Relaxation rate of a birth–death process with cooperatively repressed production

A count n = 0, 1, 2, … rises by one at rate b(n) = 100/(n² + 9) (cooperatively repressed production) and falls by one at rate d(n) = n + min(n, 1) (decay + service). Bound the generator's gap Δ, with no cut-off on n.

Bounds are rounded outwards (lower ones down, upper ones up), and the constant B in Hardy's inequality is rounded up. Percentages come from the printed bounds.

For any observable f, the differences f(n+1) − f(n) decay under a tridiagonal matrix whose row n is −d(n), a(n) = b(n) + d(n+1), −b(n+1). Constants drop out, so its lowest level is Δ. A positive trial vector with successive ratios v(n) gives Chen's Barta-type bound Δ ≥ inf κ(n), κ = a(n) − d(n)/v(n−1) − b(n+1)v(n).
With v = 1, κ = (n⁴ + 2n³ + 19n² + 218n + 190)/[(n² + 9)(n² + 2n + 10)] for n ≥ 1, and runs 28/9, 43/13, 3.14, 23/9, 35/17, 1.72, …. Its infimum is the limit n → ∞, so Δ ≥ 1.
With v = 10/9, κ = (9n⁵ + 117n⁴ + 369n³ + 1043n² + 20592n + 8910)/[90(n² + 9)(n² + 2n + 10)] for n ≥ 1, and runs 2, 2.65, 2.82, 113/45, 2.23, 2.07, …. Its least value is at n = 0, so Δ ≥ 2.

From π(n+1)/π(n) = b(n)/d(n+1), the equilibrium π runs 0.0071, 0.039, 0.131, 0.252, 0.280, 0.186, 0.078, 0.022, 0.0042, …, with median 4. Hardy's inequality gives Δ ≥ 1/(4B), where B is the largest product of a tail's probability and the resistance Σ1/(πb) between it and the median. From the unrounded π, the largest on each side are 0.429 × 0.715 for n ≤ 3 and 0.105 × 2.72 for n ≥ 6. So Δ ≥ 1/(4 × 0.307) ≥ 0.814.

To force κ ≥ x, take p(n) = b(n+1)v(n) from the pivots p(n) = a(n) − x − b(n)d(n)/p(n−1):
n | b | d | a | p at x = 2.34, rounded down | at 2.35, up
0 | 100/9 | 0 | 118/9 | 10.77 | 10.77
1 | 10 | 2 | 13 | 8.802 | 8.793
2 | 100/13 | 3 | 152/13 | 6.73 | 6.718
3 | 50/9 | 4 | 95/9 | 4.913 | 4.898
4 | 4 | 5 | 10 | 3.589 | 3.567
5 | 50/17 | 6 | 169/17 | 2.684 | 2.644
6 | 20/9 | 7 | 92/9 | 2.086 | 1.989
7 | 50/29 | 8 | 311/29 | – | 1.44
8 | 100/73 | 9 | 830/73 | – | 0.4583
9 | 10/9 | 10 | 109/9 | – | −14.48
As p(6) ≥ (6/5)b(7), continue with v = 6/5. Then κ(7 + j) − 2.34 ≥ (25j⁵ + 749j⁴ + 8845j³ + 45395j² + 91900j + 46766)/[150(j² + 16j + 73)(j² + 14j + 58)] ≥ 0, so Δ ≥ 2.34. The pivot −14.48 shows that a finite block has a level at or below 2.35, so Δ ≤ 2.35.

The same two tests, with x optimized:
pivots kept | tail v | Δ ≥ | Δ ≤ | width over the best upper bound | seconds
2 | 7/6 | 2.19 | 8.59 | 273% | 0.2
3 | 11/9 | 2.296 | 6.07 | 161% | 0.2
5 | 11/9 | 2.316 | 3.36 | 45% | 0.2
7 | 6/5 | 2.3420 | 2.49 | 6.3% | 0.2
9 | 7/6 | 2.34549 | 2.3517 | 0.26% | 0.2
10 | 8/7 | 2.34562 | 2.34639 | 0.033% | 0.2
12 | 9/8 | 2.34562 | 2.34564 | <0.001% | 0.2

So 2.34562 ≤ Δ ≤ 2.34564, a width of under 0.001% of the upper bound. Hardy reaches 35% of that bound, and v = 10/9 reaches 85%. The test function n has ⟨b⟩/Var n ≈ 4.76/1.97, about 1.03 times that bound (uncertified).